Building the Kantorovich potential of three dipoles on 13 sites of a triangular lattice

A finite lattice model has three dipoles, at most one per site. Along two unit vectors at 60°, the sites are A (3,0), B (1,1), C (2,1), D (3,1), E (2,2), F (3,2), G (1,3), H (2,3), J (0,4), K (1,4), L (2,4), M (0,5), P (1,5):

     A
  B C D
     E F
    G H
   J K L
    M P

The dipolar pair energy 216/r³ is rounded to w = 216, 42, 27, 12, 8, 5, 5, 3, 3 at squared distances r² = 1, 3, 4, 7, 9, 12, 13, 16, 19. The mean occupations are ρ = A 0.1, B 0.1, C 0.2, D 0.2, E 0.4, F 0.3, G 0.4, H 0.4, J 0.2, K 0.3, L 0.2, M 0.1, P 0.1. A plan is a mixture of configurations (lists of occupied sites) with these means, and V is the least mean repulsion of any plan. No quantum state with these occupations has less.

The pair energies are
   B   C   D   E   F   G   H   J   K   L   M   P
A 42 216 216  42  27  12  12   5   5   5   3   3
B    216  27  42  12  27  12  12   8   5   5   3
C        216 216  42  42  27  12  12   8   5   5
D            216 216  27  42   8  12  12   5   5
E                216 216 216  27  42  27  12  12
F                     42 216  12  27  42   8  12
G                        216 216 216  42  42  27
H                             42 216 216  27  42
J                                216  27 216  42
K                                    216 216 216
L                                         42 216
M                                            216

Given any potential u on the sites, call a configuration's repulsion minus its sum of u its net energy. If c is the lowest of the 286 net energies, averaging gives V ≥ c + Σ u_i ρ_i. Start from the Hartree potential Σ_{j≠i} w_ij ρ_j, rounded: u = A 129, B 95, C 222, D 255, E 358, F 266, G 326, H 377, J 219, K 333, L 228, M 176, P 177. The lowest is DHJ, with c = 92 − 255 − 377 − 219 = −759, so V ≥ −759 + 846.6 = 87.6.

If every lowest configuration has at most k dipoles in a set S, but ρ(S) > k, raising u on S by δ gains δ(ρ(S) − k), until a fuller configuration ties. Each step scans many sets for an S with a large gain. It lists the configurations that are lowest, then one that ties with them soonest and its present net energy.
1. S = BEGP has ρ = 1 but gets none from DHJ. AEK has 1 there, at 89 − 129 − 358 − 333 = −731, so δ = 28. Now u = (129, 123, 222, 255, 386, 266, 354, 377, 219, 333, 228, 176, 205), c = −759, V ≥ 115.6.
2. S = CEFGHM has ρ = 1.8 but gets 1 from AEK, DHJ. FGP has 2 there, at 81 − 266 − 354 − 205 = −744, so δ = 15. Now u = (129, 123, 237, 255, 401, 281, 369, 392, 219, 333, 228, 191, 205), c = −774, V ≥ 127.6.
3. S = EGH has ρ = 1.2 but gets 1 from AEK, DHJ, FGP. DGH has 2 there, at 285 − 255 − 369 − 392 = −731, so δ = 43. Now u = (129, 123, 237, 255, 444, 281, 412, 435, 219, 333, 228, 191, 205), c = −817, V ≥ 136.2.
4. S = FHKL has ρ = 1.2 but gets 1 from AEK, DGH, DHJ, FGP. FGL has 2 there, at 126 − 281 − 412 − 228 = −795, so δ = 22. Now u = (129, 123, 237, 255, 444, 303, 412, 457, 219, 355, 250, 191, 205), c = −839, V ≥ 140.6.
5. S = BC has ρ = 0.3 but gets none from AEK, DGH, DHJ, FGL, FGP. CHJ has 1 there, at 81 − 237 − 457 − 219 = −832, so δ = 7. Now u = (129, 130, 244, 255, 444, 303, 412, 457, 219, 355, 250, 191, 205), c = −839, V ≥ 142.7.
6. S = CDEF has ρ = 1.1 but gets 1 from AEK, CHJ, DGH, DHJ, FGL, FGP. CFG has 2 there, at 126 − 244 − 303 − 412 = −833, so δ = 6. Now u = (129, 130, 250, 261, 450, 309, 412, 457, 219, 355, 250, 191, 205), c = −845, V ≥ 143.3.
7. S = BCDELMP has ρ = 1.3 but gets 1 from AEK, CFG, CHJ, DGH, DHJ, FGL, FGP. BEK has 2 there, at 92 − 130 − 450 − 355 = −843, so δ = 2. Now u = (129, 132, 252, 263, 452, 309, 412, 457, 219, 355, 252, 193, 207), c = −847, V ≥ 143.9.
8. S = CDELP has ρ = 1.1 but gets 1 from AEK, BEK, CFG, CHJ, DGH, DHJ, EHM, FGL, FGP. DGL has 2 there, at 81 − 263 − 412 − 252 = −846, so δ = 1. Now u = (129, 132, 253, 264, 453, 309, 412, 457, 219, 355, 253, 193, 208), c = −848, V ≥ 144.

No set is short now, yet the lowest configurations still can't be mixed into ρ. Maximizing over all potentials at once, a linear program, gives u = (113, 116, 253, 264, 457, 309, 416, 457, 223, 371, 253, 193, 208), c = −852 and V ≥ 145.6. Its lowest configurations do yield a plan, which attains that bound:
probability | configuration | repulsion | sum of u
0.1 | AEK | 42 + 5 + 42 = 89 | 941
0.1 | BEK | 42 + 8 + 42 = 92 | 944
0.1 | CFK | 42 + 12 + 27 = 81 | 933
0.1 | CHJ | 27 + 12 + 42 = 81 | 933
0.1 | DGH | 27 + 42 + 216 = 285 | 1137
0.1 | DGL | 27 + 12 + 42 = 81 | 933
0.1 | EHJ | 216 + 27 + 42 = 285 | 1137
0.1 | EHM | 216 + 12 + 27 = 255 | 1107
0.1 | FGL | 42 + 42 + 42 = 126 | 978
0.1 | FGP | 42 + 12 + 27 = 81 | 933
Hence V = 0.1·89 + 0.1·92 + 0.1·81 + 0.1·81 + 0.1·285 + 0.1·81 + 0.1·285 + 0.1·255 + 0.1·126 + 0.1·81 = 145.6, which is 277.83 below the mean field, Σ_{i<j} w_ij ρ_i ρ_j = 423.43. Relative to that 277.83, the gap was 21% initially, 6.5% after step 2, 1.8% after step 4, 0.83% after step 6 and 0.58% after step 8.

Since c doesn't depend on ρ, the same u is a tangent bound for every other density:
charge moved | tangent bound | exact | an optimal plan
0.1 from L to B | 145.6 − 0.1·137 = 131.9 | 131.9 | 0.2 BEK + 0.1 AEK + 0.1 CFG + 0.1 CHJ + 0.1 DGH + 0.1 DHJ + 0.1 EHM + 0.1 FGL + 0.1 FGP
0.1 from M to P | 145.6 + 0.1·15 = 147.1 | 147.1 | 0.1 AEK + 0.1 BEK + 0.1 CFK + 0.1 CHJ + 0.1 DGH + 0.1 DGL + 0.1 EHJ + 0.1 EHP + 0.1 FGL + 0.1 FGP
0.3 from G to F | 145.6 − 0.3·107 = 113.5 | 156.6 | 0.2 CFK + 0.2 DHJ + 0.1 AEL + 0.1 BFH + 0.1 EFK + 0.1 EFP + 0.1 EHM + 0.1 FGL
0.4 from E to P | 145.6 − 0.4·249 = 46 | 103.4 | 0.2 HJP + 0.1 AFK + 0.1 BFK + 0.1 CHK + 0.1 CHP + 0.1 DGL + 0.1 DGP + 0.1 FGP + 0.1 GLM